Sums of squares for a spin-½ chain with XX, YY and Z terms

Each site n ∈ ℤ has a spin ½, with Pauli matrices Xₙ, Yₙ, Zₙ, and

H = Σₙ [−XₙXₙ₊₁ − 0.75 YₙYₙ₊₁ + 2 Zₙ].

Bound the ground-state energy per site, e, by writing H as a constant plus squares.

Bounds are rounded outwards (lower ones down, upper ones up). Gaps come from the printed numbers.

Term by term, e ≥ −3.75. Anticommuting terms do better: (−X₁X₂ − 0.75Y₂Y₃ + 2Z₂)² = 5.5625, so e ≥ −√5.5625 ≥ −2.359.

A square A†A has a nonnegative mean, and a Pauli string's lies in [−1, 1]. Write ≃ for equality once summed over translates.
A = 8 + 2Z₁ + 6Z₂ − 4X₁X₂ − 3Y₁Y₂ has A†A = 129 + 32Z₁ + 96Z₂ − 64X₁X₂ − 48Y₁Y₂ ≃ 129 + 128Z₁ − 64X₁X₂ − 48Y₁Y₂.
The summand of H is then ≃ 0.015625 A†A − 2.015625, so e ≥ −2.015625.

Matrix-product states of bond dimension χ give e ≤ −2.010444 (χ = 2 to 32). The best product state found has −2.000000, which puts the correlation energy at about 0.010444. Gaps to −2.010444 below are fractions of that.

A semidefinite program finds the best squares built from all strings, of limited length, in a window of sites, with leftover terms of H bounded by their size:

most factors | most sites spanned | window | strings | e ≥ | gap | time
1 | 1 | 4 | 13 | −2.0126 | 21% | 0.02 s
1 | 1 | 12 | 37 | −2.010541 | 0.93% | 0.03 s
2 | 2 | 4 | 40 | −2.0126 | 21% | 0.03 s
2 | 2 | 10 | 112 | −2.01056 | 1.1% | 0.1 s
2 | 3 | 6 | 100 | −2.01122 | 7.4% | 0.1 s
3 | 3 | 4 | 112 | −2.0126 | 21% | 0.07 s
3 | 3 | 6 | 208 | −2.01122 | 7.4% | 0.6 s
2 | 3 | 10 | 184 | −2.01056 | 1.1% | 0.6 s
3 | 3 | 8 | 304 | −2.01073 | 2.7% | 4 s
3 | 4 | 6 | 397 | −2.01122 | 7.4% | 3 s

So −2.010541 ≤ e ≤ −2.010444. The lower bound comes from the row (1, 1, 12), by a separate certificate that is not printed. The row (1, 1, 12) falls from −2.010541 to −3.75 when the squares may not use Yₙ anywhere and −3.75 without Xₙ. Strings that it uses less were not tested.

uncertified mean | best row's optimum | trial state
XₙXₙ₊₁ | 0.091 | 0.089
YₙYₙ₊₁ | −0.077 | −0.077
Zₙ | −0.989 | −0.989